Torsional levels of cyclopropyl azide

Let φ be the H–C–N–N dihedral angle of cyclopropyl azide (SMILES [N-]=[N+]=NC1CC1). In cm⁻¹, on 2π-periodic functions,

H = −(d/dφ)F(d/dφ) + V, F = 1.28 − 0.17 cos φ + 0.07 cos 2φ,
V = 205 − 40 cos φ + 104 cos 2φ + 136 cos 3φ − 11 cos 4φ + 11 cos 5φ.

V was fitted to MP2/def2-TZVP energies along a relaxed scan (rms error 3 cm⁻¹), and F to the inverse reduced moment of inertia; the rounded numbers define H. Let E₀ < E₁ < … be the levels whose states are even in φ. Bound the ground level E₀ and the spacings above it, and find what they prove about the shape of cyclopropyl azide. All claims are about this model, not about experiment.

Bounds, including derived ones, the tabulated min U and any figure marked "at least" or "at most", are rounded outwards (lower ones down, upper ones up). Percentages come from the printed numbers.

Between 0° and 180°, V peaks at 0° (405.0) and 134° (348.3). The well at 66° has V = 0.445 and V″ = 1198.35, so its harmonic quantum is √(2·1.16437·1198.35) = 52.827 and its harmonic ground level 26.859. The well at 180° has V = 191.000 and V″ = 1219.00, so its harmonic quantum is √(2·1.52000·1219.00) = 60.875 and its harmonic ground level 221.438.

For any S(φ), Barta's inequality with exp S gives E₀ ≥ min U, where U = V − (FS′)′ − FS′². A cosine series S makes U a polynomial in cos φ, whose minimum is checked by Sturm's theorem.

S = 7.8 cos φ − 4.75 cos 2φ gives U ≈ 103.07 + 75.62 cos φ + 113.58 cos 2φ + 40.57 cos 3φ + 52.79 cos 4φ + 4.57 cos 5φ + 1.58 cos 6φ, with the minima 18.76 at 65° and 20.55 at 125°.

S = 2.533 cos φ − 2.672 cos 2φ − 1.61 cos 3φ gives a U with the minima 25.52 at 59°, 25.53 at 76° and 193 at 180°.

S = 6.7395 cos φ − 5.6183 cos 2φ − 0.4383 cos 3φ − 0.4059 cos 4φ gives a U with the minima 25.991 at 58°, 25.988 at 75° and 25.991 at 143°.

cosines in S | best min U found | distance to the upper bound 26.593264, relative to the zero-point energy 26.1 | time
1 | 0.4 | 100% | 60 ms
2 | 18.7 | 30% | 90 ms
3 | 25.5 | 4.2% | 100 ms
4 | 25.98 | 2.3% | 200 ms
6 | 26.526 | 0.26% | 300 ms
8 | 26.582 | 0.043% | 600 ms
12 | 26.59267 | 0.0023% | 0.98 s

Excited levels need another argument. Keep cos mφ for m ≤ M. Within the omitted waves H ≥ 1.15m², and only the first 5 of them couple back, so a finite matrix bounds every level from below. That floor passes E₄ only from m ≈ √(219.7/1.15) = 13.8. The upper ends are Ritz values, and the results after this table use M = 28. Rows that would repeat the one above are left out.

M | E₀ | E₄ | time
8 | [20.0, 28.1] | [123, 257] | 8 ms
12 | [26.49, 26.67] | [167, 220] | 10 ms
16 | [26.5927, 26.5940] | [219.43, 219.72] | 10 ms
20 | [26.593262, 26.593265] | [219.718521, 219.718523] | 20 ms
24 | [26.593263, 26.593264] | [219.718522, 219.718523] | 20 ms

In this table Barta's bound with 4 cosines is passed at M = 12. The lowest harmonic level, 26.859, is too high by at least 0.26.

With E₁ in [78.0342, 78.0343], the spacing E₁ − E₀ is 51.440 to 51.442. The same truncation works in the other sector, where the bounds are subtracted before rounding. Among sin mφ, the lowest level is at most 2×10⁻⁹ above E₀. E₀ is about 321.7 below the lowest peak, at 134°.

Which levels belong to the well at 180°? A Ritz vector's residual, over the certified distance to the neighbouring levels, bounds the error in any probability (Davis–Kahan), here by 0.0002. The weights from 134° to 180°, with its symmetric images, are:

level | energy | weight
E₀ | [26.593263, 26.593264] | ≤ 0.001
E₁ | [78.0342, 78.0343] | ≤ 0.001
E₂ | [127.9374, 127.9375] | ≤ 0.001
E₃ | [176.0593, 176.0594] | ≤ 0.001
E₄ | [219.718522, 219.718523] | ≥ 0.999

So E₄ is the first of these levels to lie mostly in that range, and it is below the well's rim, 348.3. That conformer of cyclopropyl azide is 193.12 to 193.13 cm⁻¹ above the ground level. Against the well at 66°, the minima alone would say 190.56, and the harmonic levels 194.58.

Gaps and ratios use the printed bounds unless stated. Intermediate decimals and uncertified values are each rounded from full precision, but the harmonic levels and the differences between wells use the printed ones.